Effective mass along ∇z from the ground state's density, in a body-centred orthorhombic lattice with space group Immm

In the infinite continuum, H = −∇² + (∇²√ρ)/√ρ has ground state √ρ, where

ρ = 1 − 0.6 C₁ + 0.3 C₂
C₁ = cos x cos y
C₂ = cos x cos z

The coordinates are the phases of the reciprocal basis vectors, in which ∇² = ∂x² + 1.5∂y² + 2∂z². For small k along ∇z the lowest band is φ|k|². Bound φ = m/m*, which is also a mean-field condensate's superfluid fraction at this density.

Bounds are rounded outwards (lower ones down, upper ones up). Percentages come from the printed numbers.

For periodic u, the state √ρ exp(iκ(z + u)) has energy κ²J, where J = ⟨ρ|∇(z + u)|²⟩ is a mean over the cell. The best u is exact to order κ², so φ = min J/2. Term by term, 0.1 ≤ ρ ≤ 1.9, so φ ≥ 0.1. By Cauchy–Schwarz, any conserved current also gives a lower bound. A uniform one gives φ ≥ 1/⟨1/ρ⟩ ≥ 0.83, and straight streamlines (Leggett) the mean of each line's harmonic mean, φ ≥ 0.97. At fixed z, ρ averages to 1, so no u(z) improves on φ ≤ 1.

Any u has a residual r = ∇·ρ∇(z + u), and correcting it would lower J by exactly ⟨r (−∇·ρ∇)⁻¹ r⟩. Replacing ρ there by its extremes puts the minimum between J − R/0.1 and J − R/1.9, where R = ⟨r (−∇²)⁻¹ r⟩. These five waves are needed, with −∇²f = tf:

wave | t | mean square
f₁ = cos x sin z | 3 | 1/4
f₂ = cos y sin z | 3.5 | 1/4
f₃ = cos 2x cos y sin z | 7.5 | 1/8
f₄ = sin 2z | 8 | 1/2
f₅ = cos 2x sin 2z | 12 | 1/4

∇z·∇C₁ = 0 and ∇z·∇C₂ = −2 f₁. So u = 0 has r = −0.6 f₁ and R = 0.6²×(1/4)/3 ≈ 0.03000, giving 0.850 ≤ φ ≤ 0.993, which gains nothing from below. Next vary u in f₁.

−∇·(C₁∇f₁) = f₂ + 2 f₃
−∇·(C₂∇f₁) = f₄ + (3/2) f₅

With coefficient c₁, J = 2 + 0.3 c₁ + 0.75 c₁². Near its minimum, u = −0.2 f₁ has J ≈ 1.9700 and
r = −0.12 f₂ − 0.24 f₃ + 0.06 f₄ + 0.09 f₅.
Then R ≈ 0.002382 (43% from f₂, 40% from f₃, 9.4% from f₄ and the rest from f₅), so 0.973 ≤ φ ≤ 0.985. The best u has the symmetry of ∇z·∇ρ, and all such waves up to a cutoff give:

symmetrized waves in u | J/2 ≤ | φ ≥ | φ ≤ | width/(1 − φ) | time
1 with t ≤ 3 | 0.986 | 0.973 | 0.985 | 72% | 0.8 ms
3 with t ≤ 7.5 | 0.9840 | 0.9806 | 0.9838 | 19% | 0.6 ms
7 with t ≤ 11 | 0.9837 | 0.9819 | 0.9836 | 10% | 0.7 ms
17 with t ≤ 19.5 | 0.98344 | 0.98328 | 0.98343 | 0.90% | 0.8 ms
39 with t ≤ 36 | 0.983409 | 0.983389 | 0.983408 | 0.11% | 1 ms
89 with t ≤ 67.5 | 0.9834052 | 0.9834031 | 0.9834051 | 0.012% | 2 ms
196 with t ≤ 115 | 0.98340473 | 0.98340460 | 0.98340472 | 0.00072% | 4 ms

So 1.01687533 ≤ m*/m ≤ 1.01687546. Second order in ρ − 1 gives 1 − 0.03000/2, which is provably too high, by about 9.6% of 1 − φ. Along ∇x, φ lies in [0.9527, 0.9528], so that direction is heavier. Along ∇y, φ lies in [0.9415, 0.9416], so that direction is heavier.

Changing the modulation gives:

ρ | second order | certified φ
1 − 0.3 C₁ + 0.15 C₂ | 0.9963 | [0.9961, 0.9962]
1 + 0.3 C₂ | 0.9850 | [0.9847, 0.9848]
1 − 0.6 C₁ | 1 | 1